Random isotopes in a harmonic stacked kagome lattice: the zero-point energy

Atoms of mass 1 on the infinite stacked kagome lattice (kagome layers directly above one another) have one displacement x each. A site has 4 in-plane bonds and 2 interlayer bonds. A bond costs ½K(x_i − x_j)², with K = 4 (in-plane) and 1 (interlayer). Independently, with probability 1/4, each atom has its mass multiplied by 2.
Bound the quantum ground-state energy per atom, e, with ħ = 1.

Bounds and ranges, including those in percent, are rounded outwards (lower ends down, upper ends up). Gaps and other percentages come from the printed bounds.

Let ξ = 1 or 1/2 be the factor on an atom's inverse mass, so that ξ_k = ⟨ξᵏ⟩ = 7/8, 13/16, 25/32, 49/64. With D the force-constant matrix in mass-weighted coordinates, e = ½ tr √D per atom. This is 2.047779 to 2.047851 if every ξ = 1, and 1.447998 to 1.448049 if every ξ = 1/2. It is jointly concave in the ξ's and, as a trace norm, jointly convex in their square roots. By Jensen's inequality, the uniform crystal with ξ = 7/8 gives e ≤ 1.91559, and that with ξ = 0.8589 ≤ ⟨√ξ⟩² gives e ≥ 1.89781. The latter is also the energy of two pure domains, up to rounding, and in that form e ≥ 3/4 × 2.047779 + 1/4 × 1.447998 ≥ 1.89783.

At most μ₀ = 1 mode per atom can have ω > 0. The moments μ_k = tr Dᵏ per atom are sums over closed walks on the atoms. Staying has the weight 18/m, and stepping along a bond −K/m. Using one atom j times brings a factor ξ_j:
μ₁ = 18ξ₁ = 63/4
μ₂ = 324ξ₂ + 66ξ₁² = 10041/32
μ₃ = 5832ξ₃ + 3564ξ₁ξ₂ − 256ξ₁³ = 221393/32
μ₄ = 104976ξ₄ + 85536ξ₁ξ₃ + 43794ξ₂² − 11772ξ₁²ξ₂ + 256ξ₁⁴ = 41109007/256

Now 2e sums ω over the modes, and μ_k sums ω²ᵏ. By Hölder's inequality, e ≤ ½√(μ₀μ₁) ≤ 1.9844 and e ≥ ½√(μ₁³/μ₂) ≥ 1.7643. Polynomials that are nonnegative for ω ≥ 0 and have no odd power beyond ω, summed over the modes, do better:
(ω − 3)²(ω − 5)²(ω² + 16ω + 79) = ω⁶ − 83ω⁴ + 3811ω² − 15360ω + 17775 ≥ 0, so 30720e ≤ 17775μ₀ + 3811μ₁ − 83μ₂ + μ₃, or e ≤ 1.9100.
ω(ω − 3)²(ω − 5)²(79ω³ + 1264ω² + 7201ω + 15360) = 79ω⁸ − 5597ω⁶ + 145549ω⁴ − 2066175ω² + 3456000ω ≥ 0, so 6912000e ≥ 2066175μ₁ − 145549μ₂ + 5597μ₃ − 79μ₄, or e ≥ 1.8675.

Such polynomials with n double roots need the moments up to μ_2n, and the best roots are Gauss nodes. The moments are exact, from an expansion in the fluctuations of ξ with the listed number of terms.
n | μ_2n/μ_(2n−1) | terms | e ≥ | e ≤ | gap/upper bound | seconds from n − 1 to n
2 | 23.2 | 472 | 1.869 | 1.909 | 2.1% | 0.003
3 | 24.4 | 3923 | 1.8895 | 1.9012 | 0.62% | 0.008
4 | 25.0 | 30873 | 1.8949 | 1.8997 | 0.25% | 0.06
5 | 25.5 | 235709 | 1.89693 | 1.89914 | 0.12% | 0.6
6 | 25.7 | 1780024 | 1.89775 | 1.89894 | 0.063% | 4
The moments haven't caught up with the lower bound from uniform crystals, and 1.89783 ≤ e ≤ 1.89894.

The random mixture lies at most 0.059% above two pure domains. At other probabilities, with n = 5 or the domains for the lower bound:
probability | μ₁ | μ₂ | e ≥ | e ≤ | excess over domains
0.1 | 17.1 | 359.265 | 1.98780 (domains) | 1.98863 | at most 0.042%
0.5 | 13.5 | 239.625 | 1.74788 (domains) | 1.74953 | at most 0.094%
0.75 | 11.25 | 167.53125 | 1.59794 (domains) | 1.59932 | at most 0.087%
0.9 | 9.9 | 125.265 | 1.50797 (domains) | 1.50893 | at most 0.064%